Lower bounds from spin-reflection positivity for a 16-site piece of the square lattice in the attractive Hubbard model

The sites, with one orbital each, lie on a square grid:

     1
     2
 3   4   5   6
 7   8   9  10  11  12
        13  14  15  16

The 21 nearest-neighbour bonds are 1–2, 3–4–5–6, 7–8–9–10–11–12, 13–14–15–16, 2–4, 3–7, 4–8, 5–9, 6–10, 9–13, 10–14, 11–15 and 12–16. The Hamiltonian is H = −Σ tᵢⱼhᵢⱼ + U Σ nᵢ↑nᵢ↓, where hᵢⱼ = Σσ (c†ᵢσ cⱼσ + h.c.) hops along a bond. The hopping tᵢⱼ is 2 on 5–6, and 1 on the other bonds, with U = −2.

E(N) is the lowest energy of this finite lattice model with N electrons. We certify E(4) and its even neighbours.

Bounds are rounded outwards (lower ones down, upper ones up), unless marked ≈. Differences and percentages come from the printed numbers.

Every multiplet of 4 electrons has a state with two of each spin. Its amplitudes form a 120×120 matrix W, indexed by the up and down occupations a and b. H acts as L(W) = TW + WT + D∘W, where T is the one-body operator for two spinless fermions, ∘ multiplies entries and D(a, b) = −2a·b. So D is minus a Gram matrix.

Replacing a Hermitian W by |W| can't raise that term and changes no other, so some lowest state has W₀ ⪰ 0 (Lieb). If W ≻ 0 and L(W) ⪰ eW, then E(4) tr(W₀W) = tr(W₀L(W)) ≥ e tr(W₀W). This matrix form of Barta's bound needs only 120×120 factorizations for 14,400 amplitudes. The one-electron levels are ±3.226, ±2.423, ±1.882, ±1.486, ±1.122, ±0.638, ±0.553 and 0 (twice). W = 1 has L(W) = 2T − 4, so the lowest two give e ≈ 2×(−5.649) − 4 = −15.298. The best determinant found gives −12.00062 and a converged Lanczos vector −12.23022. Errors below are measured from the latter, as shares of the correlation energy between the two, 0.22960.

The matrix exp(−βT) is a number-projected BCS state, and multiplying its entries by exp(−gD), a Gutzwiller factor, keeps it positive. With tr W² = 1 and δ = 10⁻⁷ added to the diagonal, the largest e and the Rayleigh quotient bracket E(4) (a dash is below −100):

β | g = 0 | g = 0.05 | g = 0.1 | g = 0.2 | g = 0.3
0.3 | [−13.4, −9.0] | [−13.5, −8.7] | [−13.6, −8.4] | [−13.8, −7.8] | [−13.9, −7.3]
0.5 | [−15.5, −10.5] | [−12.89, −10.3] | [−12.98, −10.1] | [−13.17, −9.5] | [−13.4, −8.9]
0.7 | [−58, −11.27] | [−14.7, −11.2] | [−12.69, −11.0] | [−12.86, −10.6] | [−13.05, −10.0]
1.5 | [–, −11.92] | [−33, −12.00] | [−16.3, −12.03] | [−12.49, −11.94] | [−12.61, −11.62]
3 | [–, −11.98] | [−44, −12.08] | [−28, −12.143] | [−19.8, −12.140] | [−16.8, −11.93]
10 | [–, −11.95] | [−71, −12.05] | [−58, −12.11] | [−55, −12.12] | [−54, −11.95]

The best lower bound here, at β = 1.5 and g = 0.2, errs by 113%, and the best upper bound, at β = 3 and g = 0.1, by 38%. The latter state's own lower bound is worse than that of W = 1. Lanczos vectors grown from W = 1 needn't be positive, so δ is tuned for their lower bounds.

steps | least eigenvalue of W | δ | E(4) ≥ | error | E(4) ≤ | error
4 | −0.04 | 0.1 | −13.10 | 379% | −10.877 | 589%
8 | −0.02 | 0.1 | −12.73 | 218% | −12.109 | 53%
12 | −0.002 | 0.1 | −13.40 | 509% | −12.218 | 5.3%
16 | −5×10⁻⁴ | 0.01 | −12.52 | 126% | −12.2286 | 0.71%
24 | −9×10⁻⁶ | 0.001 | −12.303 | 32% | −12.23021 | 0.0044%

After 72 Lanczos steps, W's eigenvalues begin 0.965, 0.154, 0.111, 0.099 and 0.068. With δ = 10⁻⁷ it proves −12.23024 ≤ E(4) ≤ −12.23022, in 0.09 s. Other sectors go the same way.

N | size of W | free electrons | E(N) ≥ | E(N) ≤ | E(N) − E(N − 2)
2 | 16 | −6.452 | −6.8328 | −6.8327 | –
4 | 120 | −11.298 | −12.2303 | −12.2302 | [−5.3976, −5.3974]
6 | 560 | −15.062 | −16.9139 | −16.9138 | [−4.6837, −4.6835]

So at N = 4 the next pair costs 0.7137 to 0.7141 more than the last, against 1.082 for free electrons.